Testing the correlations of five spins 1

Let Cᵢⱼ = ⟨Sᵢ·Sⱼ⟩, with ħ = 1. Does any state have these values?
  (a) C₁₂ = 0, C₁₃ = −0.8, C₁₄ = −0.4, C₁₅ = −0.8, C₂₃ = −0.8, C₂₄ = 0, C₂₅ = −0.4, C₃₄ = 0.4, C₃₅ = 0, C₄₅ = −0.4
  (b) C₁₂ = −0.3, C₁₃ = −0.1, C₁₄ = −1, C₁₅ = −0.1, C₂₃ = −0.9, C₂₄ = −0.2, C₂₅ = −1.4, C₃₄ = 0.1, C₃₅ = −0.1, C₄₅ = −1.1
  (c) C₁₂ = −0.2, C₁₃ = −1.5, C₁₄ = −0.8, C₁₅ = −0.2, C₂₃ = −0.3, C₂₄ = 0.1, C₂₅ = −1.5, C₃₄ = 0.3, C₃₅ = −0.4, C₄₅ = −0.5

(a) Each lies in a pair's range, [−2, 1]. The total spin S of a group fixes Σ Sᵢ·Sⱼ over its pairs at [S(S+1) − Σ s(s+1)]/2, and two groups with largest spins a ≥ b have a scalar product of at least −b(a + 1). So sums of C have floors, which the tables test on each group of sites.

For three sites, the sum over all pairs is at least (0 − 3·2)/2, at S = 0. The sum from each site in turn to the rest, such as C₁₂ + C₁₃, is at least (−1)·3.
sites | all pairs ≥ −3 | each site with the rest ≥ −3
1 2 3 | −1.6 | −0.8, −0.8, −1.6
1 2 4 | −0.4 | −0.4, 0, −0.4
1 2 5 | −1.2 | −0.8, −0.4, −1.2
1 3 4 | −0.8 | −1.2, −0.4, 0
1 3 5 | −1.6 | −1.6, −0.8, −0.8
1 4 5 | −1.6 | −1.2, −0.8, −1.2
2 3 4 | −0.4 | −0.8, −0.4, 0.4
2 3 5 | −1.2 | −1.2, −0.8, −0.4
2 4 5 | −0.8 | −0.4, −0.4, −0.8
3 4 5 | 0 | 0.4, 0, −0.4

For four sites, the sum over all pairs is at least (0 − 4·2)/2, at S = 0. The sum from each site in turn to the rest, such as C₁₂ + C₁₃ + C₁₄, is at least (−1)·4. The three ways of splitting them into two pairs give sums such as C₁₃ + C₁₄ + C₂₃ + C₂₄, of at least (−2)·3.
sites | all pairs ≥ −4 | each site with the rest ≥ −4 | two against two ≥ −6
1 2 3 4 | −1.6 | −1.2, −0.8, −1.2, 0 | −2, −0.8, −0.4
1 2 3 5 | −2.8 | −1.6, −1.2, −1.6, −1.2 | −2.8, −1.6, −1.2
1 2 4 5 | −2 | −1.2, −0.4, −0.8, −1.6 | −1.6, −1.2, −1.2
1 3 4 5 | −2 | −2, −0.4, −0.4, −1.2 | −0.8, −1.6, −1.6
2 3 4 5 | −1.2 | −1.2, −0.4, 0, −0.8 | 0, −1.2, −1.2

For five sites, the sum over all pairs is at least (0 − 5·2)/2, at S = 0. The sum from each site in turn to the rest, such as C₁₂ + C₁₃ + C₁₄ + C₁₅, is at least (−1)·5.
sites | all pairs ≥ −5 | each site with the rest ≥ −5
1 2 3 4 5 | −3.2 | −2, −1.2, −1.2, −0.4, −1.6

All pass, which alone proves nothing. They belong to the mixture of 40% (1,3)↑₂↑₄↓₅, 40% (1,5)↓₂↑₃↑₄ and 20% (1,4)(2,3)↑₅, where (i,j) is a singlet and an arrow a fully polarized spin.

(b) Each lies in a pair's range, [−2, 1].

sites | all pairs ≥ −3 | each site with the rest ≥ −3
1 2 3 | −1.3 | −0.4, −1.2, −1
1 2 4 | −1.5 | −1.3, −0.5, −1.2
1 2 5 | −1.8 | −0.4, −1.7, −1.5
1 3 4 | −1 | −1.1, 0, −0.9
1 3 5 | −0.3 | −0.2, −0.2, −0.2
1 4 5 | −2.2 | −1.1, −2.1, −1.2
2 3 4 | −1 | −1.1, −0.8, −0.1
2 3 5 | −2.4 | −2.3, −1, −1.5
2 4 5 | −2.7 | −1.6, −1.3, −2.5
3 4 5 | −1.1 | 0, −1, −1.2

sites | all pairs ≥ −4 | each site with the rest ≥ −4 | two against two ≥ −6
1 2 3 4 | −2.4 | −1.4, −1.4, −0.9, −1.1 | −2.2, −2.1, −0.5
1 2 3 5 | −2.9 | −0.5, −2.6, −1.1, −1.6 | −2.5, −1.4, −1.9
1 2 4 5 | −4.1 | −1.4, −1.9, −2.3, −2.6 | −2.7, −1.7, −3.8
1 3 4 5 | −2.3 | −1.2, −0.1, −2, −1.3 | −1.1, −1.2, −2.3
2 3 4 5 | −3.6 | −2.5, −0.9, −1.2, −2.6 | −1.6, −3.3, −2.3

So no state has them: C₁₂ + C₁₄ + C₁₅ + C₂₄ + C₂₅ + C₄₅ = −0.3 − 1 − 0.1 − 0.2 − 1.4 − 1.1 = −4.1 is 2.5% beyond its floor.

(c) Each lies in a pair's range, [−2, 1].

sites | all pairs ≥ −3 | each site with the rest ≥ −3
1 2 3 | −2 | −1.7, −0.5, −1.8
1 2 4 | −0.9 | −1, −0.1, −0.7
1 2 5 | −1.9 | −0.4, −1.7, −1.7
1 3 4 | −2 | −2.3, −1.2, −0.5
1 3 5 | −2.1 | −1.7, −1.9, −0.6
1 4 5 | −1.5 | −1, −1.3, −0.7
2 3 4 | 0.1 | −0.2, 0, 0.4
2 3 5 | −2.2 | −1.8, −0.7, −1.9
2 4 5 | −1.9 | −1.4, −0.4, −2
3 4 5 | −0.6 | −0.1, −0.2, −0.9

sites | all pairs ≥ −4 | each site with the rest ≥ −4 | two against two ≥ −6
1 2 3 4 | −2.4 | −2.5, −0.4, −1.5, −0.4 | −2.5, −1, −1.3
1 2 3 5 | −4.1 | −1.9, −2, −2.2, −2.1 | −3.5, −1.1, −3.6
1 2 4 5 | −3.1 | −1.2, −1.6, −1.2, −2.2 | −2.4, −0.8, −3
1 3 4 5 | −3.1 | −2.5, −1.6, −1, −1.1 | −1.1, −1.9, −3.2
2 3 4 5 | −2.3 | −1.7, −0.4, −0.1, −2.4 | −1.5, −2, −1.1

So no state has them: C₁₂ + C₁₃ + C₁₅ + C₂₃ + C₂₅ + C₃₅ = −0.2 − 1.5 − 0.2 − 0.3 − 1.5 − 0.4 = −4.1 is 2.5% beyond its floor.